A Delsarte–Yudin test of the axes through a cyclic code of length 63 and dimension 12 over GF(2) as a ground state of 1/r⁴ on ℝP⁶²

N = 4096 undirected axes in ℝ⁶³ act as classical particles. Two at an angle θ have the distance r = sin θ. The energy E sums 1/r⁴ over all 8386560 pairs, and E₀ is its minimum. The candidate is the axes through the sequences of length 63 over GF(2) that obey the linear recurrence with characteristic polynomial z¹² + z¹¹ + z⁹ + z⁷ + z⁵ + z³ + 1, with each symbol replaced by ±1 and the whole vector normalized.

Bounds are rounded outwards (lower ones down, upper ones up). Unlike other decimals, differences from a bound (also as percentages) use its printed value, and shares of the slack are rounded so that they add up.

Words that differ in w places have the inner product 1 − (2/63)w. The code is linear, and listing it gives each word's partners as 210 at w = 24, 1512 at w = 28, 1071 at w = 32, 1176 at w = 36, 126 at w = 40. For axes these inner products are squared.

With t = cos²θ, a pair has f(t) = 1/(1 − t)². The zonal polynomials of ℝP⁶² are P₁ = (63t − 1)/62, P₂ = (4355t² − 390t + 3)/3968, P₃ = (109411t³ − 23115t² + 1005t − 5)/87296, … Decimals are calculated from unrounded values, and then rounded.
t | partners n | f | P₁ | P₂ | P₃
1/3969 | 1071 | 1.0005041 | −1/63 | 0.00073135 | −5.4393×10⁻⁵
1/81 | 1512 | 6561/6400 | −1/279 | −59/203391 | 4.6854×10⁻⁵
1/49 | 1176 | 2401/2304 | 1/217 | −59/74431 | 101/1294139
25/441 | 210 | 194481/173056 | 9/217 | −7769/6028911 | −2.7250×10⁻⁵
289/3969 | 126 | 1.1632326 | 113/1953 | −0.00058158 | −0.00013903
So E/N = ½ Σ n f = 2114.8263. The candidate's structure factors S_k = 1 + Σ n P_k are S₁ = 0, S₂ = 17152/250047, S₃ = 1.0811, so it's a 1-design. Any configuration's S_k are sums of squares, and for h = Σ c_k P_k,
2E/N = 4096c₀ − h(1) + Σ n (f − h) + Σ_(k≥1) c_k S_k.
A bound needs h ≤ f and c₁, c₂, … ≥ 0.

In an ideal 2-design, the 4095 partners would have Σt = 4033/63, Σt² = 2731/1365. Radau quadrature puts them at 0 and the root of 262145t − 8193, that is at 0, 0.0313, with weights 2046.73, 2048.27. Let h touch f nearby. The divided differences of f at 0, 1/30, 1/30 are
order 0: 1, 900/841, 900/841
order 1: 1770/841, 54000/24389
order 2: 80100/24389
Newton's products expand as
t = 1/63 + (62/63) P₁
t(t − 1/30) = 1/4914 + (3503/63315) P₁ + (3968/4355) P₂
So h = 1.0340753 + 2.2529376 P₁ + 2.9924164 P₂. The slack f − h = (900/24389)t(t − 1/30)²(118 − 89t)/(1 − t)² is nonnegative on [0, 1). Hence E₀/N ≥ (4096c₀ − h(1))/2 ≈ (4096 × 1.0340753 − 5281/841)/2, and
2114.646 ≤ E₀/N ≤ 2114.827.

These bounds differ by 0.181, which is 6.7% of the 2.69 saved over random positions. Of the slack, 0.4% comes from t = 1/3969, 10.1% from t = 1/81, 5.0% from t = 1/49, 8.4% from t = 25/441, 19.0% from t = 289/3969 and 57.1% from S₂.

Lower degrees give 2113.0 (degree 1, contacts at 0.016).